A Delsarte–Yudin test of an eigenspace embedding of the local McLaughlin graph with all antipodes as a ground state of exp(−r²) on S²⁰

N = 324 classical particles lie on the unit sphere in ℝ²¹, and r is the chord between two. The energy E sums exp(−r²) over all 52326 pairs, and E₀ is its minimum. The candidate is the vertices of the local McLaughlin graph, which is distance-regular with intersection array {56, 45; 1, 24}, projected on the eigenspace −16 of its adjacency matrix and normalized, together with their negatives.

Bounds are rounded outwards (lower ones down, upper ones up). Unlike other decimals, differences from a bound (also as percentages) use its printed value.

A vertex has 56, 105 others at graph distances 1, 2. The eigenvalue equation for the inner products t_i at distance i reads 56t₁ = −16, 1 + 10t₁ + 45t₂ = −16t₁, so they are −2/7, 1/7. Their squares sum to 54/7 over all vertices, which confirms the dimension 162/(54/7) = 21. The negatives repeat each count with the opposite sign.

With t = x·y = 1 − r²/2, a pair has f(t) = exp(2t − 2). The zonal polynomials of S²⁰ are P₁ = t, P₂ = (21t² − 1)/20, P₃ = (23t³ − 3t)/20, P₄ = (575t⁴ − 138t² + 3)/440, P₅ = (135t⁵ − 50t³ + 3t)/88, … Decimals are calculated from unrounded values, and then rounded.
t | partners n | f | P₂ | P₃ | P₄ | P₅
−1 | 1 | 0.01831564 | 1 | −1 | 1 | −1
−2/7 | 56 | 0.07642629 | 1/28 | 11/686 | −2129/211288 | 437/739508
−1/7 | 105 | 0.1017014 | −1/35 | 31/1715 | 127/132055 | −611/184877
1/7 | 105 | 0.1800923 | −1/35 | −31/1715 | 127/132055 | 611/184877
2/7 | 56 | 0.239651 | 1/28 | −11/686 | −2129/211288 | −437/739508
So E/N = ½ Σ n f = 23.65349. The candidate's structure factors S_k = 1 + Σ n P_k are S₁ = 0, S₂ = 0, S₃ = 0, S₄ = 4050/3773, S₅ = 0, so it's a 3-design. Any configuration's S_k are sums of squares, and for h = Σ c_k P_k,
2E/N = 324c₀ − h(1) + Σ n (f − h) + Σ_(k≥1) c_k S_k.
A bound needs h ≤ f and c₁, c₂, … ≥ 0.

In an ideal 4-design, the 323 partners would have Σt = −1, Σt² = 101/7, Σt³ = −1, Σt⁴ = 163/161. Radau quadrature puts them at −1 and the roots of 1081t² + 46t − 47, that is at −1, −0.2309, 0.1883, with weights 0.37, 146.43, 176.2. Let h touch f nearby. The divided differences of f at −1, −1/4, −1/4, 1/5, 1/5 are
order 0: 0.01831564, 0.082085, 0.082085, 0.2018965, 0.2018965
order 1: 0.08502581, 0.16417, 0.2662478, 0.403793
order 2: 0.1055256, 0.2268396, 0.305656
order 3: 0.101095, 0.1751476
order 4: 0.06171049
Newton's products expand as
t + 1 = 1 + P₁
(t + 1)(t + 1/4) = 25/84 + (5/4) P₁ + (20/21) P₂
(t + 1)(t + 1/4)² = 15/112 + (255/368) P₁ + (10/7) P₂ + (20/23) P₃
(t + 1)(t + 1/4)²(t − 1/5) = 1/161 + (11/92) P₁ + (67/140) P₂ + (26/23) P₃ + (88/115) P₄
So h = 0.1486707 + 0.2943635 P₁ + 0.2744549 P₂ + 0.1576684 P₃ + 0.04722194 P₄. The slack f − h = (t + 1)(t + 1/4)²(t − 1/5)² f⁽⁵⁾(ξ)/120 is nonnegative, like every derivative of f. Hence E₀/N ≥ (324c₀ − h(1))/2 ≈ (324 × 0.1486707 − 0.9223794)/2, and
23.6234 ≤ E₀/N ≤ 23.6535.

These bounds differ by 0.0301, which is 8.0% of the 0.378 saved over random positions. Of the slack, 0.5% comes from t = −2/7, 5.0% from t = −1/7, 2.8% from t = 1/7, 7.3% from t = 2/7 and 84.4% from S₄.

Lower degrees give 21.7 (degree 1, contacts at −0.003), 22.86 (degree 2, contacts at −1, 0.042) and 23.614 (degree 3, contacts at −0.247, 0.18).